Onsager's bound for 30 ions in an anisotropic harmonic trap

30 classical point ions move in three dimensions, each of charge q = 1. A pair at distance r has the energy qq′/r, and the trap gives each particle (x² + 2y² + 2z²)/2. Enclose the lowest energy E₀.

Bounds are rounded outwards (lower ones down, upper ones up), and the balanced spring constants down. Gaps come from the printed bounds.

Onsager's idea is to smear each charge over a ball of radius a. By Newton's theorem that can only lower the repulsions, and it adds the self-energy 3q²/(5a). The result is a charged fluid, whose energy is convex in its density, so it can't lie below the fluid's equilibrium.

The fluid. A uniform ellipsoid with charge Q = 30 cancels the trap if its semi-axes have the product 3Q/5 = 18 and its depolarizing factors are 1/5, 2/5 and 2/5. The semi-axes X, Y, Z = 3.80321, 2.17552, 2.17552 balance spring constants of 0.99999, 1.99998, 1.99998, just below the true ones, which keeps the bound valid. Its energy is 0.9Q² R_F(X², Y², Z²) = 810 × 0.371062966 ≈ 300.56100, with Carlson's elliptic integral.

Smearing also raises a particle's trap energy by (1/2)qa². The two costs are least at a³ = (3/5)q, when the ball has the fluid's density, and then total 0.9q²/a. So a = 0.8434, and with the unrounded a each particle costs 1.067068. Subtracting 32.01204 gives E₀ ≥ 268.548.

The best of 300 numerical descents gives 268.548 ≤ E₀ ≤ 269.167. Smearing adds 4.268 to each of its second moments Σqx², which the table compares with the fluid's.
axis | fluid's edge | farthest particle | fluid's moment | crystal's | smeared crystal's
x | 3.80 | 3.16 | 86.79 | 82.35 | 86.62
y | 2.18 | 1.50 | 28.40 | 24.26 | 28.53
z | 2.18 | 1.54 | 28.40 | 24.29 | 28.56

Overlapping balls account for 11.4% of the gap (uncertified, from unrounded values): 100 pairs within 1.69, the closest at 1.28. The rest is the smeared crystal's energy above the fluid's. Relative to the correlation energy, 31.39, by which the crystal undercuts the 300.56100 of the fluid, the gap is 2.0%. Other shapes, each at its best size, do no better:
smearing | lower bound | gap
hollow spheres | 266.95 | 7.1%
Gaussian clouds | 267.46 | 5.4%

By the virial theorem the trap holds a third of E₀, so in any ground state its energy is between 89.516 and 89.723.